The spin of five strongly repelling electrons on a nine-dot piece of the square lattice

The dots, with one orbital each, lie on a square grid:

 1   2   3
 4   5   6
 7   8   9

The 12 nearest-neighbour bonds are 1–2–3, 4–5–6, 7–8–9, 1–4, 2–5, 3–6, 4–7, 5–8 and 6–9. The Hamiltonian is H = −t Σ hᵢⱼ + U Σ nᵢ↑nᵢ↓, where hᵢⱼ = Σσ (c†ᵢσ cⱼσ + h.c.) hops along a bond. Here t = 1, so energies are in units of t.

This finite Hubbard model holds five electrons, and E(S) is its lowest energy with total spin S. Which spin does the ground state have at large U, and from which U on can that be proved?

Each U that suffices for the proof is rounded up, as are bounds marked ≤. Ratios come from the printed numbers.

The one-electron levels are ±2.82843, ±1.41421 (twice) and 0 (three times). The fully polarized state fills the lowest five, for an energy of −5.6569 at any U. Let T be the hopping, P project on states with no doubly occupied dot, and Q = 1 − P. At U = ∞ only PTP is left.

S | multiplets in P | in Q | lowest of T | lowest of PTP
1/2 | 630 | 1260 | −9.8995 | −6.4906
3/2 | 504 | 504 | −8.4853 | −6.3905
5/2 | 126 | 0 | −5.6569 | −5.6569

The doublet wins at U = ∞, and since that state feels no repulsion, its energy E* ≈ −6.4906 is an upper bound at every U. For another spin, let γ be the height of PTP above E*, and κ the depth of T below E*, so that Q(H − E*)Q ≥ U − κ. With B = QTP, the Schur complement shows that this spin lies above E* once U > κ + ‖B(PTP − E*)⁻¹B†‖, and more crudely once U > κ + ‖B‖²/γ. For S = 3/2 the crude value is about 1.9947 + 15.00/0.1001. Keeping all of QHQ gives the exact U at which the spin passes E*. Each value is rounded up and verified (1 s in all), and covers every larger U. S = 5/2 has no states in Q, and stays above E*.

S | κ | γ | ‖B‖² | U that suffices: crude | with the resolvent | with all of QHQ
3/2 | 1.9947 | 0.1001 | 15.00 | 152 | 76.5 | 71.6

So the ground state is a doublet for every U ≥ 71.6. The crude test asks for 2.1 times that, and the resolvent for 1.07 times. The doublet's own energy is lower at finite U, and an upper bound found at one U holds for all smaller U. Using it in place of E* extends the proof a step at a time.

from U | E(1/2) ≤ | first other spin to reach it | proved down to U
71.6 | −6.6330 | 3/2 | 28.4
28.4 | −6.8408 | 3/2 | 14.2
14.2 | −7.1565 | 3/2 | 7.21
7.21 | −7.6579 | 3/2 | 3.01
3.01 | −8.4868 | none | 0

Together these prove S = 1/2 for all U ≥ 0. Uncertified values of E(S) − E*, for the spins that depend on U, are:

U | S = 1/2 | S = 3/2
2 | −2.354 | −1.378
5 | −1.507 | −0.873
10 | −0.901 | −0.500
20 | −0.488 | −0.233
50 | −0.203 | −0.042
100 | −0.102 | 0.028
200 | −0.051 | 0.064

Other electron numbers N < 9 go the same way, where no spin has over 2600 multiplets.

N | E* | other S | κ | γ | ‖B‖² | U with the resolvent | with all of QHQ
2 | −4.9389 (S = 0) | 1 | −0.6963 | 0.6963 | 0.00 | 0 | 0
3 | −5.8882 (S = 1/2) | 3/2 | −0.2314 | 0.2314 | 0.00 | 0 | 0
4 | −6.6635 (S = 1) | 0 | 1.8218 | 0.3565 | 19.59 | 24.1 | 19
4 | the same | 2 | −1.0067 | 1.0067 | 0.00 | 0 | 0